From DQG towards DQG+T1+T2, one inequality at a time: the phosphaethynolate ion (PCO⁻), (6e, 6o)

The model geometry is linear, with these bond lengths in Å: C–O 1.20; C–P 1.62. H is the Coulomb Hamiltonian of 6 electrons in the 6 natural orbitals of a ¹A₁ CASSCF/cc-pVDZ solution, with 12 inner orbitals (8 a₁, 2 b₁, 2 b₂) kept full. This finite model is defined by its integrals in double precision, and its lower bounds say nothing about the continuum.

Orbitals (C2v labels; main atomic weights):
1 (a₁): σ(C–P); P 3p 40%, C 2s 31%
2 (b₁), 3 (b₂): mixed π; O 2p 80%, P 3p 11%
4 (b₁), 5 (b₂): π*(C–O, C–P); C 2p 44%, P 3p 17%, non-valence 24%
6 (a₁): σ*(C–P); P 3p 45%, C 2p 17%, non-valence 11%

The determinant Φ with occupations |222000⟩ lies at −453.4735 hartree. E is H's lowest singlet eigenvalue, in millihartree (mEh) from there, and −E will be called the correlation energy. Starting from the DQG lower bound, how much does each short violated inequality of type T1 or T2 buy?

Energy bounds are rounded outwards (lower ones down, upper ones up). The gaps and percentages that follow come from the printed numbers.

⟨H⟩ is linear in the one- and two-electron density matrices (the moments), so its minimum under conditions that every state obeys is a lower bound, here certified in interval arithmetic. The minimizing moments are called the optimum. With annihilators a, occupations n = a†a and their total N, ⟨B†B⟩ ≥ 0 for any linear combination B of monomials aa (D), a†a† (Q) or a†a (G). For aaa (T1) or a†aa (T2), the three-electron terms cancel in ⟨B†B + BB†⟩ ≥ 0. The moments are spin-invariant, and obey the sum rules ⟨X(N − 6)⟩ = ⟨XS_z⟩ = 0 for X = 1 or a†a.

Full CI (55 ¹A₁ functions) gives a state Ψ with the leading weights |222000⟩ 0.962, |211110⟩ 0.015, |202200⟩ 0.0087, |220020⟩ 0.0087, |022002⟩ 0.0041, |200220⟩ 0.00037 and occupations 1.991, 1.966, 1.966, 0.034, 0.034, 0.008. Ψ proves E ≤ −70.885 and is numerically exact, so a lower bound's gap to that is its own slack. DQG gives E ≥ −72.777, a gap of 2.7% of the correlation energy, and DQG+T1+T2 gives E ≥ −71.225 (0.48%, in 0.5 s). Each step below finds a few monomials that expose a violation in the last optimum, imposes the condition on all their combinations (a small block of its matrix), and minimizes again. Progress is given as a share of the way from DQG to DQG+T1+T2. Moments are uncertified, and those of the DQG optimum include the occupations 1.991, 1.964, 1.964, 0.037, 0.037, 0.009.

Step 1. The optimum violates T1 on orbitals 2, 3 [mixed π] and 4, 5 [π*(C–O, C–P)]. Take B₁ = a₄↑a₃↓a₃↑ and B₂ = a₅↓a₃↑a₂↑ (braces are anticommutators).
rounded mean of | Ψ | DQG
{B₁†, B₁} = n₃↑n₃↓n₄↑ + (1−n₃↑)(1−n₃↓)(1−n₄↑) = 1 − n₃↑ − n₃↓ − n₄↑ + n₃↑n₃↓ + n₃↑n₄↑ + n₃↓n₄↑ | 0.0175 | 0.0178
{B₂†, B₂} = n₂↑n₃↑n₅↓ + (1−n₂↑)(1−n₃↑)(1−n₅↓) | 0.0059 | 0.0051
{B₁†, B₂} = −[n₃↑ + (1−n₃↑)]a†₃↓a†₄↑a₅↓a₂↑ = −a†₃↓a†₄↑a₅↓a₂↑ | −0.0101 | −0.0113
In the last column the cross term's size exceeds the Cauchy–Schwarz limit √(0.0178×0.0051) = 0.0095. For B = B₁ + 2B₂, ⟨B†B + BB†⟩ = 0.0178 + 4×0.0051 − 4×0.0113 = −0.0070, against 0.0007 in Ψ. Then E ≥ −72.625, up by 0.152, and 9.8% of the way.

Step 2. The optimum violates T1 on orbitals 2, 3 [mixed π] and 4 [π*(C–O, C–P)]. Take B₁ = a₄↓a₃↑a₂↑ and B₂ = a₄↑a₃↓a₂↑.
rounded mean of | Ψ | after step 1
{B₁†, B₁} = n₂↑n₃↑n₄↓ + (1−n₂↑)(1−n₃↑)(1−n₄↓) = 1 − n₂↑ − n₃↑ − n₄↓ + n₂↑n₃↑ + n₂↑n₄↓ + n₃↑n₄↓ | 0.00591 | 0.00565
{B₂†, B₂} = n₂↑n₃↓n₄↑ + (1−n₂↑)(1−n₃↓)(1−n₄↑) | 0.00047 | 0.00024
{B₁†, B₂} = [n₂↑ + (1−n₂↑)]a†₃↑a†₄↓a₄↑a₃↓ = a†₃↑a†₄↓a₄↑a₃↓ | 0.00154 | 0.00194
In the last column the cross term's size exceeds the Cauchy–Schwarz limit √(0.00565×0.00024) = 0.00116. For B = B₁ − 2B₂, ⟨B†B + BB†⟩ = 0.00565 + 4×0.00024 − 4×0.00194 = −0.00115, against 0.00163 in Ψ. Then E ≥ −72.602, up by 0.023, and 11% of the way.

Step 3. The optimum violates T2 on orbitals 1 [σ(C–P)], 2 [mixed π], 4 [π*(C–O, C–P)] and 6 [σ*(C–P)]. Take B₁ = a†₂↓a₄↑a₁↑ and B₂ = a†₁↓a₆↑a₁↑.
rounded mean of | Ψ | after step 2
{B₁†, B₁} = n₁↑(1−n₂↓)n₄↑ + (1−n₁↑)n₂↓(1−n₄↑) = n₂↓ − n₁↑n₂↓ + n₁↑n₄↑ − n₂↓n₄↑ | 0.0135 | 0.0131
{B₂†, B₂} = n₁↑(1−n₁↓)n₆↑ + (1−n₁↑)n₁↓(1−n₆↑) | 0.0000 | 0.0000
{B₁†, B₂} = −[n₁↑ + (1−n₁↑)]a†₁↓a†₄↑a₆↑a₂↓ = −a†₁↓a†₄↑a₆↑a₂↓ | 0.0004 | 0.0023
For B = B₁ − 4B₂, the last column gives ⟨B†B + BB†⟩ = 0.0131 + 16×0.0000 − 8×0.0023 = −0.0053, against 0.0103 in Ψ. Then E ≥ −72.492, up by 0.110, and 18% of the way.

Step 4. The optimum violates T2 on orbitals 1 [σ(C–P)], 3 [mixed π], 5 [π*(C–O, C–P)] and 6 [σ*(C–P)]. Take B₁ = a†₃↓a₅↑a₁↑ and B₂ = a†₁↓a₆↑a₁↑.
rounded mean of | Ψ | after step 3
{B₁†, B₁} = n₁↑(1−n₃↓)n₅↑ + (1−n₁↑)n₃↓(1−n₅↑) = n₃↓ − n₁↑n₃↓ + n₁↑n₅↑ − n₃↓n₅↑ | 0.0135 | 0.0128
{B₂†, B₂} = n₁↑(1−n₁↓)n₆↑ + (1−n₁↑)n₁↓(1−n₆↑) | 0.0000 | 0.0000
{B₁†, B₂} = −[n₁↑ + (1−n₁↑)]a†₁↓a†₅↑a₆↑a₃↓ = −a†₁↓a†₅↑a₆↑a₃↓ | −0.0004 | −0.0025
For B = B₁ + 4B₂, the last column gives ⟨B†B + BB†⟩ = 0.0128 + 16×0.0000 − 8×0.0025 = −0.0072, against 0.0103 in Ψ. Then E ≥ −72.383, up by 0.109, and 25% of the way.

Step 5. The optimum violates T1 on orbitals 2, 3 [mixed π] and 4, 5 [π*(C–O, C–P)]. Take B₁ = a₅↓a₃↑a₂↑ and B₂ = a₄↑a₂↓a₂↑.
rounded mean of | Ψ | after step 4
{B₁†, B₁} = n₂↑n₃↑n₅↓ + (1−n₂↑)(1−n₃↑)(1−n₅↓) = 1 − n₂↑ − n₃↑ − n₅↓ + n₂↑n₃↑ + n₂↑n₅↓ + n₃↑n₅↓ | 0.00591 | 0.00617
{B₂†, B₂} = n₂↑n₂↓n₄↑ + (1−n₂↑)(1−n₂↓)(1−n₄↑) | 0.00029 | −0.00006
{B₁†, B₂} = [n₂↑ + (1−n₂↑)]a†₃↑a†₅↓a₄↑a₂↓ = a†₃↑a†₅↓a₄↑a₂↓ | −0.00116 | −0.00102
The last column's −0.00006 for B₂ is already impossible, and the cross term makes it worse. For B = B₁ + 4B₂, ⟨B†B + BB†⟩ = 0.00617 − 16×0.00006 − 8×0.00102 = −0.00295, against 0.00127 in Ψ. Then E ≥ −72.368, up by 0.015, and 26% of the way.

Step 6. The optimum violates T1 on orbitals 2, 3 [mixed π] and 4, 5 [π*(C–O, C–P)]. Take B₁ = a₄↓a₄↑a₃↑ and B₂ = a₅↑a₄↑a₂↓.
rounded mean of | Ψ | after step 5
{B₁†, B₁} = n₃↑n₄↑n₄↓ + (1−n₃↑)(1−n₄↑)(1−n₄↓) = 1 − n₃↑ − n₄↑ − n₄↓ + n₃↑n₄↑ + n₃↑n₄↓ + n₄↑n₄↓ | 0.01751 | 0.01868
{B₂†, B₂} = n₂↓n₄↑n₅↑ + (1−n₂↓)(1−n₄↑)(1−n₅↑) | 0.00585 | 0.00600
{B₁†, B₂} = [n₄↑ + (1−n₄↑)]a†₃↑a†₄↓a₅↑a₂↓ = a†₃↑a†₄↓a₅↑a₂↓ | 0.01009 | 0.01074
In the last column the cross term's size exceeds the Cauchy–Schwarz limit √(0.01868×0.00600) = 0.01059. For B = 3B₁ − 5B₂, ⟨B†B + BB†⟩ = 9×0.01868 + 25×0.00600 − 30×0.01074 = −0.00408, against 0.00114 in Ψ. Then E ≥ −72.351, up by 0.017, and 27% of the way.

Step 7. The optimum violates T1 on orbitals 3 [mixed π] and 4, 5 [π*(C–O, C–P)]. Take B₁ = a₅↑a₄↑a₃↓ and B₂ = a₅↑a₄↓a₃↑.
rounded mean of | Ψ | after step 6
{B₁†, B₁} = n₃↓n₄↑n₅↑ + (1−n₃↓)(1−n₄↑)(1−n₅↑) = 1 − n₃↓ − n₄↑ − n₅↑ + n₃↓n₄↑ + n₃↓n₅↑ + n₄↑n₅↑ | 0.00585 | 0.00617
{B₂†, B₂} = n₃↑n₄↓n₅↑ + (1−n₃↑)(1−n₄↓)(1−n₅↑) | 0.00042 | 0.00035
{B₁†, B₂} = [n₅↑ + (1−n₅↑)]a†₃↓a†₄↑a₄↓a₃↑ = a†₃↓a†₄↑a₄↓a₃↑ | 0.00154 | 0.00172
In the last column the cross term's size exceeds the Cauchy–Schwarz limit √(0.00617×0.00035) = 0.00147. For B = B₁ − 3B₂, ⟨B†B + BB†⟩ = 0.00617 + 9×0.00035 − 6×0.00172 = −0.00100, against 0.00039 in Ψ. Then E ≥ −72.342, up by 0.009, and 28% of the way.

Step 8. The optimum violates T1 on orbitals 1 [σ(C–P)], 2 [mixed π] and 6 [σ*(C–P)]. Take B₁ = a₆↑a₂↓a₂↑ and B₂ = a₆↑a₁↓a₁↑.
rounded mean of | Ψ | after step 7
{B₁†, B₁} = n₂↑n₂↓n₆↑ + (1−n₂↑)(1−n₂↓)(1−n₆↑) = 1 − n₂↑ − n₂↓ − n₆↑ + n₂↑n₂↓ + n₂↑n₆↑ + n₂↓n₆↑ | 0.01337 | 0.01369
{B₂†, B₂} = n₁↑n₁↓n₆↑ + (1−n₁↑)(1−n₁↓)(1−n₆↑) | 0.00012 | 0.00004
{B₁†, B₂} = [n₆↑ + (1−n₆↑)]a†₂↑a†₂↓a₁↓a₁↑ = a†₂↑a†₂↓a₁↓a₁↑ | 0.00083 | 0.00145
In the last column the cross term's size exceeds the Cauchy–Schwarz limit √(0.01369×0.00004) = 0.00074. For B = B₁ − 7B₂, ⟨B†B + BB†⟩ = 0.01369 + 49×0.00004 − 14×0.00145 = −0.00465, against 0.00763 in Ψ. Then E ≥ −72.331, up by 0.011, and 29% of the way.

Some later steps, taken in the same way:
step | type | the block's lowest eigenvalue | E ≥ | of the way | gap over −E
10 | T1 | −0.000083 | −72.321 | 29% | 2.0%
15 | T1 | −0.000083 | −72.226 | 36% | 1.9%
20 | T2 | −0.000047 | −72.153 | 40% | 1.8%
30 | T2 | −0.000018 | −72.112 | 43% | 1.7%
40 | T1 | −0.000015 | −72.094 | 44% | 1.7%

At step 10, withdrawing the block of step 1, 2, 3, 4, 5, 6, 7 or 8 would cost 0.151, 0.011, 0.073, 0.071, 0.012, 0.011, 0.009 or 0.010 mEh. After step 40, the whole matrices still have an eigenvalue of −0.00015 in T1 and −0.00085 in T2.